Is there a gap in a qubit chain with the moves 0011 ↔ 1010 and 0101 ↔ 0110 ↔ 1001?

Each site of an infinite chain has the states |0⟩, |1⟩, and H = Σhᵢ, where hᵢ acts on 4 consecutive sites as P₁ + P₂ + P₃, with orthogonal projectors on
P₁: |0011⟩ − |1010⟩
P₂: 2|0101⟩ − |0110⟩ + 2|1001⟩
P₃: the span of |0010⟩, |1011⟩, |1111⟩
Bound Δ, the infimum of the positive spectrum over all finite defects and domain walls between zero-energy states.

All bounds are rounded outwards (lower ones down, upper ones up). The percentage width comes from the printed bounds, as does the percentage after “at least”, which is rounded down.

The moves conserve the count N(1). Up to period 3, the repeating pattern on which no term acts is 0.

Upper bounds. H maps a finite defect in such patterns only to other shapes and positions of it, and any positive level among these is at least Δ (z is the Bloch phase per step, tried at ±1). A search of hundreds of defects for low levels gave these examples:
- …000 1 000… cannot move. On it H = 1.
- …000 11 000…, …000 101 000… and …000 1001 000… form a closed class, which travels in steps of 2. On it 18H = [[11,−9−4z⁻¹,−4], [−9−4z,35,8z], [−4,8z⁻¹,44]]. At z = 1 the lowest level is at most 0.294584, a root of 9x³ − 45x² + 60x − 14.

On 5 sites, h₁+h₂ splits the strings on which it acts into connected classes:
00010 (and 5 more with this spectrum): 1
00011 01010 01100 10010 (and 1 more with this spectrum): [[9,−9,0,0], [−9,17,−4,8], [0,−4,2,−4], [0,8,−4,26]]/18, characteristic polynomial x(x − 1)(3x² − 6x + 1), eigenvalues 0, (3 − √6)/3, 1, (3 + √6)/3
00101 00110 01001 10100: [[26,−4,8,0], [−4,11,−4,−9], [8,−4,8,0], [0,−9,0,9]]/18, characteristic polynomial x(x − 1)(2x² − 4x + 1), eigenvalues 0, (2 − √2)/2, 1, (2 + √2)/2
00111 10101 10110 11001: [[9,−9,0,0], [−9,17,−4,8], [0,−4,20,−4], [0,8,−4,8]]/18, characteristic polynomial x(x − 1)(3x² − 6x + 2), eigenvalues 0, (3 − √3)/3, 1, (3 + √3)/3
11111: 2

On 7 sites, h₁+h₂+h₃+h₄ has these lowest classes:
0000011 0001010 0001100 0010010 0101000 0110000 1001000: [[9,−9,0,0,0,0,0], [−9,35,−4,8,0,0,0], [0,−4,11,−4,−9,0,0], [0,8,−4,44,0,0,0], [0,0,−9,0,17,−4,8], [0,0,0,0,−4,2,−4], [0,0,0,0,8,−4,26]]/18, characteristic polynomial 324x⁷ − 2592x⁶ + 7848x⁵ − 11232x⁴ + 7697x³ − 2276x² + 237x − 2, eigenvalues 0.00923, 0.206, 0.345, 1.02, …
0000101 0000110 0001001 0010100 0011000 0100100 1010000: [[26,−4,8,0,0,0,0], [−4,11,−4,−9,0,0,0], [8,−4,26,0,0,0,0], [0,−9,0,35,−4,8,0], [0,0,0,−4,11,−4,−9], [0,0,0,8,−4,26,0], [0,0,0,0,−9,0,9]]/18, characteristic polynomial (x − 1)²(162x⁵ − 972x⁴ + 2007x³ − 1620x² + 397x − 10), eigenvalues 0.0284, 0.368, 1 (×2), 1.28, …
the 31 strings connected to 0000111: eigenvalues 0.0331, 0.0905, 0.102, 0.159, …
the 31 strings connected to 0001111: eigenvalues 0.0782, 0.130, 0.150, 0.165, …

Lower bounds. Let εₘ be the least nonzero level of m consecutive terms with open ends. Terms more than 3 apart commute, so their products are ≥ 0, and ‖h‖ ≤ 1. Squaring the block and adding its translates, as Knabe did, then gives Δ ≥ (mεₘ − 3²)/(m − 3), which no length below makes positive. More flexibly, a semidefinite program makes Σᵢⱼhᵢhⱼ/(m − |i − j|) − γΣhᵢ/m + Y⊗1 − 1⊗Y ≥ 0 on the block, where Y acts on the excited states of m − 1 terms, within each class of strings that they connect. Over all translates Y cancels and only distant products are missing, so H² ≥ γH and Δ ≥ γ.
m | largest matrix | εₘ ≥ | in the class of | unknowns in Y | γ | seconds
4 | 31 | 0.00923 | 0000011 | 179 | fails (≈ −0.58) | 0.1
5 | 64 | 0.00934 | 00000101 | 1131 | 0.231 | 1
6 | 118 | 0.00935 | 000000011 | 4938 | 0.294583 | 24
7 | 241 | 0.00935 | 0000000101 | – | not run | 0.1

What mattered at m = 5. Each version of that inequality is limited by a worst block state (uncertified), whose products at distance 0, 1, … add up to about the best γ, in units of its energy. With Y = 0 it has 6, 35, 21, 3, 35% of its energy on successive terms, whereas Y forces equal shares.
version | % of its energy in the leading parts of h | products by distance | γ
Y = 0 | P₂: 61, P₁: 29, P₃: 10 | 1.000, −0.242, −0.388, −1.187, 0.010 | none
no products beyond distance 3 | P₂: 63, P₁: 31, P₃: 6 | 1.000, −0.781, −0.014, −0.786 | none
full | P₂: 44, P₁: 38, P₃: 18 | 1.000, −0.500, −0.065, −0.274, 0.069 | 0.231

So 0.294583 ≤ Δ ≤ 0.294584, a width of under 0.001% of the upper bound. The level ε₇ ≤ 0.00936, with 12, 31, 50, 6, 1, <1, ≈0% of its energy on successive terms, lies at least 96% below Δ: the ends put it inside the bulk gap.